Borromean windows of AAABB and its parts, in Gaussian wells

Particles move in the three-dimensional continuum at zero total momentum, with H = Σkᵢpᵢ² + gΣxᵢⱼ v(rᵢⱼ), p = −i∇ and v(r) = −exp(−r²). Here k = ħ²/2m is 1 for A and 1/5 for B, and x is 1.7 for AA, 1 for AB and 0.33 for BB. Like particles are bosons. For AAA, AAB, ABB, AAAB, AABB and AAABB, numbered as written, bound the critical g above which H has negative spectrum. Which can be bound while none of their parts is?

Bounds are rounded outwards (lower ones down, upper ones up), which can only narrow a proved window. The table's ratios come from the printed bounds, and are also rounded outwards.

Counting nodes at zero energy shows that p² + gv first binds at g₀ ∈ [2.684, 2.6841]. So a pair binds at g₀(kᵢ + kⱼ)/x, which is in [3.157, 3.158] for AA, [3.220, 3.221] for AB and [3.253, 3.254] for BB.
If the kinetic energy T is at least Σaᵢⱼpᵢⱼ², with each pᵢⱼ conjugate to rᵢⱼ, then H ≥ 0 for g ≤ g₀ min(a/x). The naive shares (kᵢ + kⱼ)/(number of bodies − 1) drop each pair's overall motion, and Hall and Post's (kᵢ + kⱼ)(mᵢ + mⱼ)/Σm do not. Better still, take a simplex with squared edges Dᵢⱼ, put (Dⱼₗ − Dᵢₗ)/2Dᵢⱼ of each spectator's pₗ into pᵢⱼ, match T whenever pᵢ = −pⱼ and the rest vanish, and tune D until a is nearly proportional to x. Shares and their equations are exact rationals, used unrounded, and decimals of a/x are rounded down. In the other direction, a trial state has negative energy above g = ⟨T⟩/⟨−Σxv⟩.

AAA. For AA, the naive a/x = 10/17 gives 1.578, and Hall and Post's 0.7843 gives 2.105. A Gaussian with ⟨r²⟩ ≈ 3.00 has ⟨T⟩ ≤ 3.001 and ⟨Σxv⟩ ≤ −0.9815, so its energy is negative from g = 3.058.

AAB. For AA and AB, the naive a/x = (10/17, 3/5) gives 1.578, and Hall and Post's (0.3361, 36/35) gives only 0.902. Edges D₁₂ = 25 and D₁₃ = 19 give p₁₂ = (p₁ − p₂)/2 and p₁₃ = (p₁ − p₃)/2 − (3/19)p₂. Matching needs
a₁₂ + 0.8657 a₁₃ ≈ 2
(1/4) a₁₂ + 1.1170 a₁₃ ≈ 1.2
so T ≈ 1.327 p₁₂² + 0.7772 (p₁₃² + p₂₃²). Now a/x ≥ (0.7806, 0.7772), and nothing binds up to 2.086. A Gaussian with ⟨r²⟩ ≈ (3.48, 2.73) has ⟨T⟩ ≤ 2.141 and ⟨Σxv⟩ ≤ −0.7035, so its energy is negative from g = 3.044.

ABB. For AB and BB, the naive a/x = (3/5, 20/33) gives 1.610, and Hall and Post's (0.6545, 1.101) gives 1.756. Edges D₁₂ = 13 and D₂₃ = 8 give p₁₂ = (p₁ − p₂)/2 − (5/26)p₃ and p₂₃ = (p₂ − p₃)/2. Matching needs
(250/169) a₁₂ + (1/4) a₂₃ = 6/5
(32/169) a₁₂ + a₂₃ = 2/5
so T = (169/220) (p₁₂² + p₁₃²) + (14/55) p₂₃². Now a/x ≥ (0.7681, 0.7713), and nothing binds up to 2.061. A Gaussian with ⟨r²⟩ ≈ (3.26, 2.18) has ⟨T⟩ ≤ 1.326 and ⟨Σxv⟩ ≤ −0.4399, so its energy is negative from g = 3.015.

AAAB. For AA and AB, the naive a/x = (0.3921, 2/5) gives 1.052, and Hall and Post's (5/17, 9/10) gives only 0.789. Edges D₁₂ = 47 and D₁₄ = 35 give p₁₂ = (p₁ − p₂)/2 and p₁₄ = (p₁ − p₄)/2 − (6/35)(p₂ + p₃). Matching needs
(3/2) a₁₂ + 0.9016 a₁₄ ≈ 2
(1/2) a₁₂ + 1.2159 a₁₄ ≈ 1.2
so T ≈ 0.9831 (p₁₂² + p₁₃² + p₂₃²) + 0.5826 (p₁₄² + p₂₄² + p₃₄²). Now a/x ≥ (0.5783, 0.5826), and nothing binds up to 1.552. A Gaussian with ⟨r²⟩ ≈ (3.37, 2.60) has ⟨T⟩ ≤ 3.489 and ⟨Σxv⟩ ≤ −1.537, so its energy is negative from g = 2.271.

AABB. For AA, AB and BB, the naive a/x = (0.3921, 2/5, 0.4040) gives 1.052, and Hall and Post's (0.1960, 3/5, 1.010) gives only 0.526. Edges D₁₂ = 99, D₁₃ = 74 and D₃₄ = 45 give p₁₂ = (p₁ − p₂)/2, p₁₃ = (p₁ − p₃)/2 − (25/148)p₂ − (29/148)p₄ and p₃₄ = (p₃ − p₄)/2. Matching needs
a₁₂ + 1.7898 a₁₃ ≈ 2
(1/4) a₁₂ + 1.5947 a₁₃ + (1/4) a₃₄ ≈ 1.2
0.3698 a₁₃ + a₃₄ ≈ 0.4
so T ≈ 0.9819 p₁₂² + 0.5688 (p₁₃² + p₁₄² + p₂₃² + p₂₄²) + 0.1896 p₃₄². Now a/x ≥ (0.5775, 0.5688, 0.5746), and nothing binds up to 1.526. A Gaussian with ⟨r²⟩ ≈ (3.82, 2.95, 1.93) has ⟨T⟩ ≤ 2.540 and ⟨Σxv⟩ ≤ −1.133, so its energy is negative from g = 2.242.

AAABB. For AA, AB and BB, the naive a/x = (5/17, 3/10, 10/33) gives 0.789, and Hall and Post's (0.1809, 0.5538, 0.9324) gives only 0.485. Edges D₁₂ = 61, D₁₄ = 45 and D₄₅ = 27 give p₁₂ = (p₁ − p₂)/2, p₁₄ = (p₁ − p₄)/2 − (8/45)(p₂ + p₃) − (1/5)p₅ and p₄₅ = (p₄ − p₅)/2. Matching needs
(3/2) a₁₂ + 1.8375 a₁₄ ≈ 2
(1/2) a₁₂ + 1.6986 a₁₄ + (1/4) a₄₅ ≈ 1.2
(27/50) a₁₄ + a₄₅ = 0.4
so T ≈ 0.7752 (p₁₂² + p₁₃² + p₂₃²) + 0.4556 (p₁₄² + p₁₅² + p₂₄² + p₂₅² + p₃₄² + p₃₅²) + 0.1540 p₄₅². Now a/x ≥ (0.4560, 0.4555, 0.4665), and nothing binds up to 1.222. A Gaussian with ⟨r²⟩ ≈ (3.64, 2.78, 1.80) has ⟨T⟩ ≤ 3.845 and ⟨Σxv⟩ ≤ −2.149, so its energy is negative from g = 1.790.

Sums of correlated Gaussians (their number and time in brackets) give upper bounds. The last column is the critical g relative to the g at which one of the cluster's pairs first binds, so it is at most 1.
cluster | critical g ≥ | ≤, small basis | ≤, large basis | ratio
AAA | 2.105 | 2.509 (8, 0.3 s) | 2.507 (32, 2.3 s) | [0.666, 0.795]
AAB | 2.086 | 2.505 (8, 0.2 s) | 2.495 (32, 1.2 s) | [0.660, 0.791]
ABB | 2.061 | 2.473 (8, 0.1 s) | 2.463 (32, 1.2 s) | [0.639, 0.765]
AAAB | 1.552 | 1.978 (6, 0.3 s) | 1.968 (28, 4.1 s) | [0.491, 0.624]
AABB | 1.526 | 1.942 (10, 0.3 s) | 1.937 (48, 7.8 s) | [0.483, 0.614]
AAABB | 1.222 | 1.599 (6, 0.6 s) | 1.592 (28, 14 s) | [0.386, 0.505]
AAA is bound with no bound part for 2.507 < g ≤ 3.157. AAB is bound with no bound part for 2.495 < g ≤ 3.157. ABB is bound with no bound part for 2.463 < g ≤ 3.220. AAAB is bound with no bound part for 1.968 < g ≤ 2.086. AABB is bound with no bound part for 1.937 < g ≤ 2.061. AAABB has negative spectrum before any pair does, but AABB is only excluded up to 1.526, so which of them binds first is undecided.